Cutting coronene into fragments: lower bounds in the Hubbard model

The molecule is C₂₄H₁₂, with the SMILES c1cc2ccc3ccc4ccc5ccc6ccc1c1c2c3c4c5c61. Its 24 carbons, numbered in that order, have one π orbital each, and the 30 bonds are 1–2–…–24, 1–18, 3–20, 6–21, 9–22, 12–23, 15–24 and 19–24. The Hamiltonian is H = −t Σ hᵢⱼ + U Σ nᵢ↑nᵢ↓, where hᵢⱼ = Σσ (c†ᵢσ cⱼσ + h.c.) hops along a bond. Here t = 1 and U = 3, so energies are in units of t.

We bound E₀, the lowest energy of this finite lattice model with 24 π electrons, using interacting pieces of at most six atoms.

Bounds are rounded outwards (lower ones down, upper ones up), unless marked “about”. Gaps and percentages come from the printed numbers.

From above, the best determinant found, which breaks spin symmetry with |n↑ − n↓| up to 0.59, gives −17.275 and a matrix-product state of bond dimension 300 gives E₀ ≤ −19.689, with a hopping energy of −30.9. For a lower bound, put xᵢ = nᵢ − 1 and qᵢ = xᵢ²/2. Since Σxᵢ = 0, the on-site terms equal 3Σqᵢ. If H is cut into pieces, E₀ is at least the sum of their lowest eigenvalues, each taken over all electron numbers N and spins S (Anderson's bound).

Start with the bonds. Each term is shared equally among those of the 30 pieces that contain it. Like pieces share a row.

piece | how many | N, S | energy ≥
−h₁₂ + (3/2)(q₁ + q₂) | 6 | 2, 0 | −1.38601
−h₁,₁₈ + (3/2)q₁ + q₁₈ | 12 | 2, 0 | −1.47039
−h₃,₂₀ + q₃ + q₂₀ | 12 | 2, 0 | −1.56156

So E₀ ≥ −6×1.38601 − 12×1.47039 − 12×1.56156 = −44.69946. The pieces' ground states disagree: ⟨q₃⟩ is 0.175 in {2, 3} but 0.189 in {3, 20} (the symmetry-averaged trial state has 0.168). Moving a little of a term to the piece where it contributes the higher energy raises the sum.

The next table tunes the shares, then adds a free-electron piece that spans the whole graph (its minimum is −Σ|one-electron levels|), and then lets overlapping pieces trade terms Sᵢ·Sⱼ, xᵢxⱼ and longer hops that cancel in the sum.

pieces | how many | atoms in each | equal | tuned | free piece | trades | gap/hopping energy | seconds
bonds | 30 | 2 | −44.70 | −44.65 | −30.55 | −30.55 | 35% | 0.9
stars (an atom and its neighbours) | 24 | 3–4 | −26.47 | −23.61 | −23.61 | −23.55 | 12% | 1.4
connected triples | 48 | 3 | −30.15 | −28.11 | −26.07 | −26.06 | 21% | 1.9
hexagons | 7 | 6 | −25.41 | −25.11 | −24.20 | −24.05 | 14% | 5.4
connected sets of four | 90 | 4 | −29.98 | −23.39 | −23.39 | −22.61 | 9.5% | 6.3
bonds with all their neighbours | 30 | 4–6 | −26.22 | −22.99 | −22.99 | −21.69 | 6.5% | 20

For the bonds with all their neighbours, the three steps remove 49%, 0% and 20% of the equal shares' gap. The stars end above the hexagons, although the latter have up to six atoms. Without the free piece, the tuned bonds do worse than simply dropping U, which gives about −34.57.

Here is a whole certificate on the bonds with all their neighbours, with the shares from the column “tuned” rounded. 12 pieces are left with no terms. Copies are images under the symmetries of H. A piece's slack is its mean in the symmetry-averaged trial state less its bound.

piece | copies | N, S | energy ≥ | slack
−0.5h₁₂ − 0.7h₂₃ − 0.3h₃₄ − 0.25h₃,₂₀ + 0.55q₁ + 2.3q₂ + 1.5q₃ + 0.15q₄ − 0.05q₂₀ | 12 | 5, 1/2 | −1.367 | 0.179
−0.25(h₃,₂₀ + h₆,₂₁ + h₁₉,₂₀ + h₂₁,₂₂) − 0.5h₂₀,₂₁ + 0.05(q₁₉ + q₂₂) + 1.5(q₂₀ + q₂₁) | 6 | 6, 0 | −1.099 | 0.194

So E₀ ≥ −12×1.367 − 6×1.099 = −22.998. The slacks of all copies add up to 3.312, which is this certificate's gap up to rounding, and 65% of that lies in the piece on {1, 2, 3, 4, 20} and its images. The best entry in the table of all the cuts gives −21.69 ≤ E₀ ≤ −19.689.